Ground-state bootstrap of a soft mode with two components

On the whole of ℝ², with ħ = 1, H = ½(p_x² + p_y²) + V and
  V = −2(x² + y²) + 0.25(x² + y²)² + 0.5x.
Bound the ground energy E₀ on both sides.

Bounds, including derived ones, are rounded outwards (lower ones down, upper ones up). Widths and growth factors come from the printed numbers, and keep two significant digits.

Expanded, V = 0.25x⁴ + 0.5x²y² + 0.25y⁴ − 2x² − 2y² + 0.5x. The ground state is invariant under y → −y. The partial derivatives of V are
  V_x = x³ + xy² − 4x + 0.5
  V_y = x²y + y³ − 4y
Stationarity, ⟨[H, O]⟩ = 0, gives
  O = xp_x: ⟨p_x²⟩ = ⟨x⁴⟩ + ⟨x²y²⟩ − 4⟨x²⟩ + 0.5⟨x⟩
  O = yp_y: ⟨p_y²⟩ = ⟨x²y²⟩ + ⟨y⁴⟩ − 4⟨y²⟩
  O = p_x: ⟨x³⟩ + ⟨xy²⟩ − 4⟨x⟩ + 0.5 = 0
So E₀ = ⟨ε⟩, with ε = 0.75x⁴ + 1.5x²y² + 0.75y⁴ − 4x² − 4y² + 0.75x.

Every state has ⟨O†O⟩ ≥ 0, and the ground state also has ⟨O†[H, O]⟩ ≥ 0, as O cannot lower its energy. For O = ∂_x + W, with a polynomial W, these are ⟨P⟩ ≥ 0 and ⟨N⟩ ≥ 0, where
  P = xV_x + W² − W_x, N = ½V_xx − 2WV_x + 0.5|∇W|², and likewise in the other variables.

From below:
  O = ∂_x + 2 + 0.2x − 0.5x² − 0.5y²: P₁ = 1.25x⁴ + 1.5x²y² + 0.25y⁴ − 0.2x³ − 0.2xy² − 5.96x² − 2y² + 2.3x + 3.8
  O = ∂_y + 0.2y: P₂ = x²y² + y⁴ − 3.96y² − 0.2
  ε − 0.5P₁ − 0.5P₂ = 0.125x⁴ + 0.25x²y² + 0.125y⁴ + 0.1x³ + 0.1xy² − 1.02x² − 1.02y² − 0.4x − 1.8
This equals −4.02 + 0.024y² + vᵀGv, where the positive pivots of G's Gaussian elimination show that it is a sum of squares:
  v = (x² + y², x, 1), G = [0.125, 0.05, −0.522; 0.05, 0.024, −0.2; −0.522, −0.2, 2.22], pivots ≈ 0.13, 0.0040, 0.021
Hence E₀ ≥ −4.02.

From above:
  O = ∂_x + x + 0.3y²: N₃ = −0.6x³y² − 0.6xy⁴ − 2x⁴ − 2x²y² + 2.4xy² + 9.5x² + 0.38y² − x − 1.5
  O = ∂_y + 0.7y − 0.2xy: N₄ = 0.4x³y² + 0.4xy⁴ − 1.4x²y² − 1.4y⁴ − 1.6xy² + 0.52x² + 7.12y² − 0.14x − 1.755
  −ε − 0.4N₃ − 0.6N₄ = 0.05x⁴ + 0.14x²y² + 0.09y⁴ − 0.112x² − 0.424y² − 0.266x + 1.653
This equals 1 + 0.018x²y² + vᵀGv:
  v = (y², x², x, 1), G = [0.09, 0.061, 0, −0.212; 0.061, 0.05, 0, −0.15; 0, 0, 0.188, −0.133; −0.212, −0.15, −0.133, 0.653], pivots ≈ 0.090, 0.0087, 0.19, 0.055
Hence E₀ ≤ −1.

Give weight 1 to x and y and weight 2 to each momentum. Both conditions, for all O up to a total weight, and stationarity, for products of two such O, form a semidefinite program in the moments. Its least and greatest ⟨H⟩ bound E₀, and its duals are checked exactly. The width between the bounds is relative to the zero-point energy, E₀ − min V ≈ 1.64.

constraints | free moments | lower | upper | width | seconds
⟨V⟩ with position moments only | 8 | −5.0152 | none | — | 0.02
weight 2, without ⟨O†[H, O]⟩ ≥ 0 | 7 | −3.91 | none | — | 0.01
weight 2 (8 operators) | 9 | −3.91 | −1.48 | 1.5 | 0.02
weight 3 (16 operators) | 19 | −3.397 | −2.64 | 0.46 | 0.05
weight 4 (30 operators) | 29 | −3.37490 | −3.355 | 0.012 | 0.1
weight 5 (50 operators) | 47 | −3.3743783 | −3.374322 | 3.4×10⁻⁵ | 0.5
weight 6 (80 operators) | 64 | −3.37437214 | −3.37437210 | 2.4×10⁻⁸ | 2

Trial states give E₀ ≤ −3.27 (Hartree product) and E₀ ≤ −3.37437211 (44 oscillator states a variable). The bootstrap's upper bound passes the first at weight 4.

With constraints left out at weight 5, each bound's distance from the opposite end of the best interval, [−3.37437214, −3.37437211], grows by the factor in brackets:

restriction | lower | upper
no product of two momenta | −3.37454 (×27) | −3.362 (×250)
no O above weight 2 mixes variables | −3.395 (×3300) | −2.34 (×21000)
⟨O†O⟩ only without momenta | −3.37459 (×35) | −3.3714 (×59)
⟨O†[H, O]⟩ ≥ 0 only to weight 4, stationarity kept | −3.37490 (×85) | −3.355 (×390)
no O of weight 5 acts on x | −3.37474 (×59) | −3.363 (×230)

The same constraints bound other means. The further columns are uncertified.

mean of | certified at weight 5 | a loose optimum at weight 2, without ⟨O†[H, O]⟩ ≥ 0 | Hartree product state
x | [−1.65826, −1.65802] | −0.15 | −1.75
x² | [3.04533, 3.04556] | 1.70 | 3.29
y² | [0.86522, 0.86532] | 2.34 | 0.59
x²y² | [1.99565, 1.99577] | 1.98 | 1.93
x⁴ | [12.1247, 12.1260] | 5.05 | 13.34
p_x² | [1.11011, 1.11037] | 0.15 | 1.23

The covariance of x² and y² is in [−0.63974, −0.63911], so they are anticorrelated. O = y + 0.27xy + 0.03x²y − 0.03y³ has zero mean, ⟨O[H, O]⟩ ≤ 0.1815 and ⟨O²⟩ ≥ 0.3516, so E₁ − E₀ ≤ 0.517 (diagonalization gives 0.507). The variance of x is at least 0.295, so the dipole sum rule makes its polarizability at least 4 × 0.295² ≥ 0.348.